Delsarte–Yudin bounds for 39 pure states on ℂP² with the double-Gaussian potential exp(−3r²) − 0.25 exp(−0.75r²)

N = 39 pure states of a system with 3 levels act as classical particles. Unit vectors x and y have the distance r = √(1 − |⟨x,y⟩|²). The energy E sums exp(−3r²) − 0.25 exp(−0.75r²) over all 741 pairs, and E₀ is its minimum. Particles may coincide.

Bounds are rounded outwards (lower ones down, upper ones up). Gaps and the slack on the trial come from the printed bounds, and shares of the slack are rounded so that they add up.

Write exp(−3r²) − 0.25 exp(−0.75r²) as f(t), with t = |⟨x,y⟩|². The zonal polynomials of ℂP² are P₁ = (3t − 1)/2, P₂ = (10t² − 8t + 1)/3, P₃ = (35t³ − 45t² + 15t − 1)/4, P₄ = (126t⁴ − 224t³ + 126t² − 24t + 1)/5, P₅ = (462t⁵ − 1050t⁴ + 840t³ − 280t² + 35t − 1)/6, … By the addition theorem, each structure factor S_k = 1 + (2/39) Σ_pairs P_k(t) is a sum of squares. For h = Σ c_k P_k,
E = 760.5 c₀ − 19.5 h(1) + Σ_pairs (f − h) + 19.5 Σ_(k≥1) c_k S_k,
so E₀ ≥ 760.5 c₀ − 19.5 h(1) if h ≤ f and c₁, c₂, … ≥ 0. Numerically f = 0.0239 + 0.318 P₁ + 0.266 P₂ + 0.107 P₃ + 0.0285 P₄ + 0.00566 P₅ + 0.000894 P₆ + 0.000117 P₇ + (1.31×10⁻⁵) P₈ + … No coefficient with 1 ≤ k ≤ 20 is below −10⁻⁵.

Linear programs find h, and interval arithmetic proves h ≤ f. The dual optimum (uncertified) gives a particle w partners at each contact point t, and its first negative S_k shows the least degree worth trying next.
degree | t (w) with w ≥ 0.01 | f(t) | lower bound | next S_k ≤ −0.002 (k ≤ 20) | seconds
1 | 0.316 (38) | −0.021 | −15.8 | S₂ = −5.7 | 0.03
2 | 0 (11.8), 0.458 (26.2) | −0.068, 0.03 | −0.24 | S₃ = −3.3 | 0.04
3 | 0.126 (21.2), 0.554 (16.8) | −0.057, 0.083 | 3.766 | S₄ = −0.33 | 0.04
4 | 0 (2.2), 0.153 (19.9), 0.562 (16) | −0.068, −0.054, 0.089 | 3.868 | S₇ = −0.81 | 0.04
7 | 0.073 (8.9), 0.188 (13.4), 0.564 (15.7) | −0.063, −0.048, 0.09 | 3.874 | – | 0.04

The best of 300 descents has, numerically, 23 kinds of site, with t from 0.007 to 0.685. Its S_k start 6.0×10⁻⁶, 0.00075, 0.0075, 0.21, 2.8, 0.74, 0.38, 1.1. Its verified energy gives 3.874 ≤ E₀ ≤ 3.985. Random positions average 17.69, so the correlation energy (the amount that the upper bound saves) is 13.71. Relative to the correlation energy, the gap is 144% at degree 1, 31% at 2, 1.6% at 3, 0.85% at 4 and 0.81% at 7.

A short certificate is exactly
h = 0.02301 + 0.3126 P₁ + 0.2547 P₂ + 0.0927 P₃ + 0.0163 P₄,
with h ≤ f proved on 9 subintervals. It has h(1) = 0.69931 against f(1) = 0.75, so E₀ ≥ 3.862. Its slack on the trial is 0.123. From unrounded values, the S_k supply 68.8% of that, including S₂ (3.1%), S₃ (11.1%) and S₄ (54.6%). The table shares out the rest, assigning the trial's pairs to the nearest local minimum of f − h.
t | P₁, P₂, P₃, P₄ | f | h | pairs | share of slack
0 | −0.5, 0.333, −0.25, 0.2 | −0.06830 | −0.06831 | 58 | 1.6%
0.152 | −0.272, 0.005, 0.091, −0.091 | −0.05380 | −0.05381 | 363 | 7.9%
0.561 | 0.342, −0.114, −0.142, 0.024 | 0.08807 | 0.08807 | 320 | 21.7%

The same h gives E₀ ≥ 0.011505N² − 0.349655N for every N.
N | lower | upper
37 | 2.813 | 2.918
38 | 3.326 | 3.447
39 | 3.862 | 3.985
40 | 4.421 | 4.533
41 | 5.0040 | 5.0990